Borromean windows of AABC and its parts, in Gaussian wells

Particles move in the three-dimensional continuum at zero total momentum, with H = Σkᵢpᵢ² + gΣxᵢⱼ v(rᵢⱼ), p = −i∇ and v(r) = −exp(−r²). Here k = ħ²/2m is 1 for A, 1/5 for B and 1/3 for C, and x is 1.7 for AA, 1 for AB, 0.94 for AC and 0.36 for BC. Like particles are bosons. For AAB, AAC, ABC and AABC, numbered as written, bound the critical g above which H has negative spectrum. Which can be bound while none of their parts is?

Bounds are rounded outwards (lower ones down, upper ones up), which can only narrow a proved window. The table's ratios come from the printed bounds, and are also rounded outwards.

Counting nodes at zero energy shows that p² + gv first binds at g₀ ∈ [2.684, 2.6841]. So a pair binds at g₀(kᵢ + kⱼ)/x, which is in [3.157, 3.158] for AA, [3.220, 3.221] for AB, [3.807, 3.808] for AC and [3.976, 3.977] for BC.
If the kinetic energy T is at least Σaᵢⱼpᵢⱼ², with each pᵢⱼ conjugate to rᵢⱼ, then H ≥ 0 for g ≤ g₀ min(a/x). The naive shares (kᵢ + kⱼ)/(number of bodies − 1) drop each pair's overall motion, and Hall and Post's (kᵢ + kⱼ)(mᵢ + mⱼ)/Σm do not. Better still, take a simplex with squared edges Dᵢⱼ, put (Dⱼₗ − Dᵢₗ)/2Dᵢⱼ of each spectator's pₗ into pᵢⱼ, match T whenever pᵢ = −pⱼ and the rest vanish, and tune D until a is nearly proportional to x. Shares and their equations are exact rationals, used unrounded, and decimals of a/x are rounded down. In the other direction, a trial state has negative energy above g = ⟨T⟩/⟨−Σxv⟩.

AAB. For AA and AB, the naive a/x = (10/17, 3/5) gives 1.578, and Hall and Post's (0.3361, 36/35) gives only 0.902. Edges D₁₂ = 25 and D₁₃ = 19 give p₁₂ = (p₁ − p₂)/2 and p₁₃ = (p₁ − p₃)/2 − (3/19)p₂. Matching needs
a₁₂ + 0.8657 a₁₃ ≈ 2
(1/4) a₁₂ + 1.1170 a₁₃ ≈ 1.2
so T ≈ 1.327 p₁₂² + 0.7772 (p₁₃² + p₂₃²). Now a/x ≥ (0.7806, 0.7772), and nothing binds up to 2.086. A Gaussian with ⟨r²⟩ ≈ (3.48, 2.73) has ⟨T⟩ ≤ 2.141 and ⟨Σxv⟩ ≤ −0.7035, so its energy is negative from g = 3.044.

AAC. For AA and AC, the naive a/x = (10/17, 0.7092) gives 1.578, and Hall and Post's (8/17, 1.134) gives only 1.263. Edges D₁₂ = 25 and D₁₃ = 22 give p₁₂ = (p₁ − p₂)/2 and p₁₃ = (p₁ − p₃)/2 − (3/44)p₂. Matching needs
a₁₂ + 0.6457 a₁₃ ≈ 2
(1/4) a₁₂ + 1.1865 a₁₃ ≈ 1.333
so T ≈ 1.475 p₁₂² + 0.8130 (p₁₃² + p₂₃²). Now a/x ≥ (0.8677, 0.8648), and nothing binds up to 2.321. A Gaussian with ⟨r²⟩ ≈ (3.19, 2.86) has ⟨T⟩ ≤ 2.322 and ⟨Σxv⟩ ≤ −0.6872, so its energy is negative from g = 3.379.

ABC. For AB, AC and BC, the naive a/x = (3/5, 0.7092, 20/27) gives 1.610, and Hall and Post's (4/5, 0.6304, 1.316) gives 1.691. Edges D₁₂ = 43, D₁₃ = 50 and D₂₃ = 34 give p₁₂ = (p₁ − p₂)/2 − (8/43)p₃, p₁₃ = (p₁ − p₃)/2 − (9/100)p₂ and p₂₃ = (p₂ − p₃)/2 + (7/68)p₁. Matching needs
a₁₂ + 0.3481 a₁₃ + 0.1577 a₂₃ ≈ 1.2
0.4707 a₁₂ + a₁₃ + 0.3635 a₂₃ ≈ 1.333
0.0986 a₁₂ + 0.1681 a₁₃ + a₂₃ ≈ 0.5333
so T ≈ 0.8685 p₁₂² + 0.8114 p₁₃² + 0.3113 p₂₃². Now a/x ≥ (0.8684, 0.8631, 0.8648), and nothing binds up to 2.316. A Gaussian with ⟨r²⟩ ≈ (2.98, 3.42, 2.43) has ⟨T⟩ ≤ 1.480 and ⟨Σxv⟩ ≤ −0.4373, so its energy is negative from g = 3.385.

AABC. For AA, AB, AC and BC, the naive a/x = (0.3921, 2/5, 0.4728, 0.4938) gives 1.052, and Hall and Post's (4/17, 18/25, 0.5673, 32/27) gives only 0.631. Edges D₁₂ = 88, D₁₃ = 66, D₁₄ = 76 and D₃₄ = 51 give p₁₂ = (p₁ − p₂)/2, p₁₃ = (p₁ − p₃)/2 − (1/6)p₂ − (25/132)p₄, p₁₄ = (p₁ − p₄)/2 − (3/38)p₂ − (15/152)p₃ and p₃₄ = (p₃ − p₄)/2 + (5/51)(p₁ + p₂). Matching needs
a₁₂ + (8/9) a₁₃ + 0.6704 a₁₄ ≈ 2
(1/4) a₁₂ + (10/9) a₁₃ + 0.3588 a₁₄ + 0.1616 a₃₄ ≈ 1.2
(1/4) a₁₂ + 0.4758 a₁₃ + 1.1773 a₁₄ + 0.3577 a₃₄ ≈ 1.333
0.1930 a₁₃ + 0.3221 a₁₄ + a₃₄ ≈ 0.5333
so T ≈ 1.053 p₁₂² + 0.6198 (p₁₃² + p₂₃²) + 0.5905 (p₁₄² + p₂₄²) + 0.2235 p₃₄². Now a/x ≥ (0.6195, 0.6198, 0.6281, 0.6209), and nothing binds up to 1.662. A Gaussian with ⟨r²⟩ ≈ (3.57, 2.76, 3.17, 2.22) has ⟨T⟩ ≤ 2.742 and ⟨Σxv⟩ ≤ −1.126, so its energy is negative from g = 2.436.

Sums of correlated Gaussians (their number and time in brackets) give upper bounds. The last column is the critical g relative to the g at which one of the cluster's pairs first binds, so it is at most 1.
cluster | critical g ≥ | ≤, small basis | ≤, large basis | ratio
AAB | 2.086 | 2.505 (8, 0.2 s) | 2.495 (32, 1.5 s) | [0.660, 0.791]
AAC | 2.321 | 2.778 (8, 0.2 s) | 2.765 (32, 1.4 s) | [0.734, 0.876]
ABC | 2.316 | 2.798 (8, 0.2 s) | 2.769 (32, 0.8 s) | [0.719, 0.860]
AABC | 1.662 | 2.122 (10, 0.4 s) | 2.109 (48, 5.7 s) | [0.526, 0.669]
AAB is bound with no bound part for 2.495 < g ≤ 3.157. AAC is bound with no bound part for 2.765 < g ≤ 3.157. ABC is bound with no bound part for 2.769 < g ≤ 3.220. AABC has negative spectrum before any pair does, but AAB is only excluded up to 2.086, so which of them binds first is undecided.